Casimir bounds for a Heisenberg magnet on an infinite decorated chain of three sites per cell

Site i has spin sᵢ and spin vector Sᵢ (ħ = 1). H is the sum of h over all shifts of the site numbers by multiples of 3. Enclose the ground-state energy per cell, e₀, for
  (a) h = S₁·S₂ + S₁·S₃ + S₂·S₃ + S₂·S₅, with all spins 1/2
  (b) h = S₁·S₂ + 2S₁·S₃ + S₂·S₃ + 2S₂·S₅, with all spins 1/2
  (c) h = 2S₁·S₂ + 3S₁·S₃ + 2S₂·S₃ + 2S₂·S₅, with all spins 1/2
  (d) h = 2S₁·S₂ + S₁·S₃ + 2S₂·S₃ + S₂·S₅, with all spins 1/2

Bounds are rounded outwards (lower ones down, upper ones up). Percentages come from the rounded numbers as printed.

(a) Giving each term its own lowest eigenvalue, e₀ ≥ −3. Larger blocks can do better, and the addition of angular momenta solves some of them. Translates of a term count as the same term.

If the spins of two groups of sites add up to p ≥ q, the scalar product of their spin vectors is at least −q(p + 1). Allowing stars (a site with some of its neighbours), write h as the sum of the left sides in
  (1/2)S₁·(S₂ + S₃) ≥ −(1/2)·(1/2)·2 = −1/2
  (1/2)S₅·(S₂ + S₄ + S₆ + S₈) ≥ −(1/2)·(1/2)·3 = −3/4
  (1/2)S₃·(S₁ + S₂) ≥ −1/2
The shared terms add up: 1/2 + 1/2 = 1 for S₁·S₂, S₁·S₃, S₂·S₃; (1/2)·2 = 1 for S₂·S₅. So e₀ ≥ −7/4 = −1.75.

Over all pairs of a group with total spin S, Σ Sᵢ·Sⱼ = [S(S+1) − Σ sᵢ(sᵢ+1)]/2. Allowing fully connected groups, write h as the sum of the left sides in
  (1/2)S₅·(S₂ + S₈) ≥ −1/2
  S₁·S₂ + S₁·S₃ + S₂·S₃ ≥ (3/4 − 3·(3/4))/2 = −3/4
Here (1/2)·2 = 1 for S₂·S₅. So e₀ ≥ −5/4 = −1.25.

For an upper bound, take the state, repeated every six sites, with
  the singlets S₁·S₃ = S₄·S₆ = S₅·S₈ = −3/4
A bond between separate factors of the state gives ⟨Sᵢᶻ⟩⟨Sⱼᶻ⟩. Two cells give e₀ ≤ [−3/4 − 3/4 − 3/4]/2 = −9/8 = −1.125.

Hence −1.25 ≤ e₀ ≤ −1.125, a gap of 11% of the trial energy's depth below the spectrum's mean (at 0). A ring of 12 sites gives −1.250 (uncertified).

(b) Term by term, e₀ ≥ −9/2.

Allowing stars, write h as the sum of the left sides in
  2S₁·S₃ ≥ −2·(1/2)·(3/2) = −3/2
  S₅·(S₂ + S₄ + S₆ + S₈) ≥ −(1/2)·3 = −3/2
Here 1·2 = 2 for S₂·S₅. So e₀ ≥ −3.

Allowing fully connected groups, write h as the sum of the left sides in
  S₁·S₃ ≥ −(1/2)·(3/2) = −3/4
  S₅·(S₂ + S₈) ≥ −(1/2)·2 = −1
  S₁·S₂ + S₁·S₃ + S₂·S₃ ≥ −3/4
Here 1 + 1 = 2 for S₁·S₃; 1·2 = 2 for S₂·S₅. So e₀ ≥ −5/2 = −2.5.

For an upper bound, take the state, repeated every six sites, with
  the singlets S₁·S₃ = S₄·S₆ = S₅·S₈ = −3/4
Two cells give e₀ ≤ [2·(−3/4) + 2·(−3/4) + 2·(−3/4)]/2 = −9/4 = −2.25.

Hence −2.5 ≤ e₀ ≤ −2.25, a gap of 11% of the trial energy's depth below the spectrum's mean (at 0). A ring of 12 sites gives −2.500.

(c) Term by term, e₀ ≥ −27/4.

Allowing stars, write h as the sum of the left sides in
  S₁·S₃ ≥ −3/4
  S₁·(S₂ + S₃) ≥ −1
  S₅·(S₂ + S₄ + S₆ + S₈) ≥ −3/2
  S₃·(S₁ + S₂) ≥ −1
Here 1 + 1 + 1 = 3 for S₁·S₃; 1 + 1 = 2 for S₁·S₂, S₂·S₃; 1·2 = 2 for S₂·S₅. So e₀ ≥ −17/4 = −4.25.

Allowing fully connected groups, write h as the sum of the left sides in
  S₁·S₃ ≥ −3/4
  S₅·(S₂ + S₈) ≥ −1
  2[S₁·S₂ + S₁·S₃ + S₂·S₃] ≥ 2(3/4 − 3·(3/4))/2 = −3/2
Here 1 + 2 = 3 for S₁·S₃; 1·2 = 2 for S₂·S₅. So e₀ ≥ −13/4 = −3.25.

For an upper bound, take the state, repeated every six sites, with
  the singlets S₁·S₃ = S₄·S₆ = S₅·S₈ = −3/4
Two cells give e₀ ≤ [3·(−3/4) + 3·(−3/4) + 2·(−3/4)]/2 = −3.

Hence −3.25 ≤ e₀ ≤ −3, a gap of 8.3% of the trial energy's depth below the spectrum's mean (at 0). A ring of 12 sites gives −3.250.

(d) Term by term, e₀ ≥ −9/2.

Allowing stars, write h as the sum of the left sides in
  (1/2)S₁·(S₂ + S₃) ≥ −1/2
  S₂·(S₁ + S₃) ≥ −1
  (1/2)S₅·(S₂ + S₄ + S₆ + S₈) ≥ −(1/2)·(1/2)·3 = −3/4
  (1/2)S₃·(S₁ + S₂) ≥ −1/2
Here 1/2 + 1 + 1/2 = 2 for S₁·S₂; 1/2 + 1/2 = 1 for S₁·S₃; 1 + 1/2 + 1/2 = 2 for S₂·S₃; (1/2)·2 = 1 for S₂·S₅. So e₀ ≥ −11/4 = −2.75.

Allowing fully connected groups, write h as the sum of the left sides in
  (1/2)S₂·(S₁ + S₃) ≥ −1/2
  (1/2)S₅·(S₂ + S₄ + S₆ + S₈) ≥ −3/4
  S₁·S₂ + S₁·S₃ + S₂·S₃ ≥ (3/4 − 3·(3/4))/2 = −3/4
Here 1/2 + 1/2 + 1 = 2 for S₁·S₂, S₂·S₃; (1/2)·2 = 1 for S₂·S₅. So e₀ ≥ −2.

For an upper bound, take the state, repeated every six sites, with
  S₁ + S₃ (spin 1) and S₂ coupled to spin 1/2 up, with scalar product −1 and ⟨S₁ᶻ⟩ = ⟨S₃ᶻ⟩ = 1/3, ⟨S₂ᶻ⟩ = −1/6
  S₄ + S₆ (spin 1) and S₅ coupled to spin 1/2 down, with scalar product −1 and ⟨S₄ᶻ⟩ = ⟨S₆ᶻ⟩ = −1/3, ⟨S₅ᶻ⟩ = 1/6
In a group of sites at its largest spin p, Sᵢ acts as sᵢ/p times the group's spin, and an inner bond gives sᵢsⱼ. The moments follow from a rule: if spins p and q are coupled to total spin S with Sᶻ = S, the first has the mean z component [S(S+1) + p(p+1) − q(q+1)]/(2S + 2). Two cells give e₀ ≤ [2·(−1/2) + 1/4 + 2·(−1/2) + (−1/6)·(1/6) + 2·(−1/2) + 1/4 + 2·(−1/2) + (1/6)·(−1/6)]/2 = −16/9 ≤ −1.7777.

Hence −2 ≤ e₀ ≤ −1.7777, a gap of 13% of the trial energy's depth below the spectrum's mean (at 0). A ring of 12 sites gives −1.849.